Adding strictly correlated electrons to 5 sites of a simple cubic lattice

A finite lattice model has any number of electrons, at most one per site. The sites are A (0,0,0), B (0,0,1), C (4,1,0), D (4,0,1), E (4,1,1). The Coulomb pair energy 120/r is rounded to w = 120, 85, 30, 29, 28 at squared distances r² = 1, 2, 16, 17, 18. For 0 ≤ x ≤ 0.9 the mean occupations are ρ = A 0.65, B x, C 0.85, D 0.5, E 0.1 + x. A plan is a mixture of configurations (lists of occupied sites) with these means, and V(x) is the least mean repulsion of any plan.

The pair energies are
    B  C  D   E
A 120 29 29  28
B     28 30  29
C        85 120
D           120

Lower bounds. For a potential u on the sites, let c be the least of repulsion minus summed u over the 32 configurations. Averaging over a plan gives V(x) ≥ c + Σ u_i ρ_i(x), a line of slope u_B + u_E. Each u below is optimal at the stated x, and a configuration that attains c is in brackets.
1. At x = 0, u = (58, 57, 114, 114, 113) has c = 143 − 286 = −143 (ACD) and Σuρ = 202.9 + 170x, so V ≥ 59.9 + 170x.
2. At x = 0.9, u = (177, 179, 233, 235, 269) has c = 354 − 858 = −504 (ABCE) and Σuρ = 457.5 + 448x, so V ≥ −46.5 + 448x.
3. Lines 1 and 2 cross at x ≈ 0.38, where u = (149, 149, 149, 115, 149) has c = 177 − 447 = −270 (ABC) and Σuρ = 295.9 + 298x, so V ≥ 25.9 + 298x.
4. Lines 1 and 3 cross at x ≈ 0.27, where u = (58, 58, 149, 115, 149) has c = 143 − 322 = −179 (ACD) and Σuρ = 236.75 + 207x, so V ≥ 57.75 + 207x.
5. Lines 2 and 3 cross at x ≈ 0.48, where u = (177, 177, 177, 177, 211) has c = 354 − 742 = −388 (ABCE) and Σuρ = 375.1 + 388x, so V ≥ −12.9 + 388x.
6. Lines 1 and 4 cross at x ≈ 0.06, where u = (58, 57, 149, 114, 148) has c = 143 − 321 = −178 (ACD) and Σuρ = 236.15 + 205x, so V ≥ 58.15 + 205x.
7. Lines 3 and 5 cross at x ≈ 0.43, where u = (149, 149, 149, 149, 183) has c = 177 − 481 = −304 (ABE) and Σuρ = 316.3 + 332x, so V ≥ 12.3 + 332x.
8. Lines 2 and 5 cross at x = 0.56, where u = (177, 177, 234, 234, 268) has c = 354 − 856 = −502 (ABCE) and Σuρ = 457.75 + 445x, so V ≥ −44.25 + 445x.
9. Lines 2 and 8 cross at x = 0.75, where u = (177, 178, 234, 235, 269) has c = 354 − 858 = −504 (ABCE) and Σuρ = 458.35 + 447x, so V ≥ −45.65 + 447x.

Upper bounds. At both ends, and wherever the highest line changes, a plan attains it:
x = 0: 0.4 AC + 0.35 CD + 0.1 ACD + 0.1 AE + 0.05 AD costs 0.4·29 + 0.35·85 + 0.1·143 + 0.1·28 + 0.05·29 = 59.9.
Lines 1 and 6, x = 1.75/35 = 0.05: 0.3 AC + 0.3 CD + 0.2 ACD + 0.15 AE + 0.05 BC costs 0.3·29 + 0.3·85 + 0.2·143 + 0.15·28 + 0.05·28 = 68.4.
Lines 6 and 4, x = 0.4/2 = 0.2: 0.35 ACD + 0.2 BC + 0.15 ACE + 0.15 AE + 0.15 CD costs 0.35·143 + 0.2·28 + 0.15·177 + 0.15·28 + 0.15·85 = 99.15.
Lines 4 and 3, x = 31.85/91 = 0.35: 0.3 ACE + 0.3 BCD + 0.2 ACD + 0.15 AE + 0.05 BC costs 0.3·177 + 0.3·143 + 0.2·143 + 0.15·28 + 0.05·28 = 130.2.
Lines 3 and 7, x = 13.6/34 = 0.4: 0.35 ACE + 0.35 BCD + 0.15 ACD + 0.1 AE + 0.05 ABE costs 0.35·177 + 0.35·143 + 0.15·143 + 0.1·28 + 0.05·177 = 145.1.
Lines 7 and 5, x = 25.2/56 = 0.45: 0.4 ACE + 0.35 BCD + 0.1 ABE + 0.1 ACD + 0.05 ADE costs 0.4·177 + 0.35·143 + 0.1·177 + 0.1·143 + 0.05·177 = 161.7.
Lines 5 and 8, x = 31.35/57 = 0.55: 0.35 BCD + 0.3 ACE + 0.2 ABCE + 0.15 ADE costs 0.35·143 + 0.3·177 + 0.2·354 + 0.15·177 = 200.5.
Lines 8 and 9, x = 1.4/2 = 0.7: 0.35 ABCE + 0.2 BCD + 0.15 ACDE + 0.15 ADE + 0.15 BCE costs 0.35·354 + 0.2·143 + 0.15·411 + 0.15·177 + 0.15·177 = 267.25.
Lines 9 and 2, x = 0.85: 0.5 ABCE + 0.3 BCDE + 0.15 ADE + 0.05 BCD costs 0.5·354 + 0.3·412 + 0.15·177 + 0.05·143 = 334.3.
x = 0.9: 0.5 ABCE + 0.35 BCDE + 0.1 ADE + 0.05 ABDE costs 0.5·354 + 0.35·412 + 0.1·177 + 0.05·356 = 356.7.
Mixing neighbouring plans attains it in between, so V is exact throughout. Its greatest sag below its end-to-end chord is 46.71, and relative to that the largest gap was 32% with 2 lines, 16% with 3, 9.9% with 4, 2.3% with 5 or 6, 1.2% with 7 and 0.21% with 8.

At a kink two potentials are optimal, so their difference stops a combination of counts n from fluctuating:
x | slope | in every optimal plan
0.05 | 170 → 205 | n(CE) = 1
0.2 | 205 → 207 | n(BDE) = 1
0.35 | 207 → 298 | n(AB) = 1
0.4 | 298 → 332 | n(DE) = 1
0.45 | 332 → 388 | n(ABCDE) = 3
0.55 | 388 → 445 | n(CDE) = 2
0.7 | 445 → 447 | n(BDE) = 2
0.85 | 447 → 448 | n(B) − n(C) = 0
For any bias b between 207 and 298, V(x) − bx is least at x = 0.35. Of the slope's overall rise of 278, the kink where the total number is sharp carries 56 at x = 0.45 (three electrons).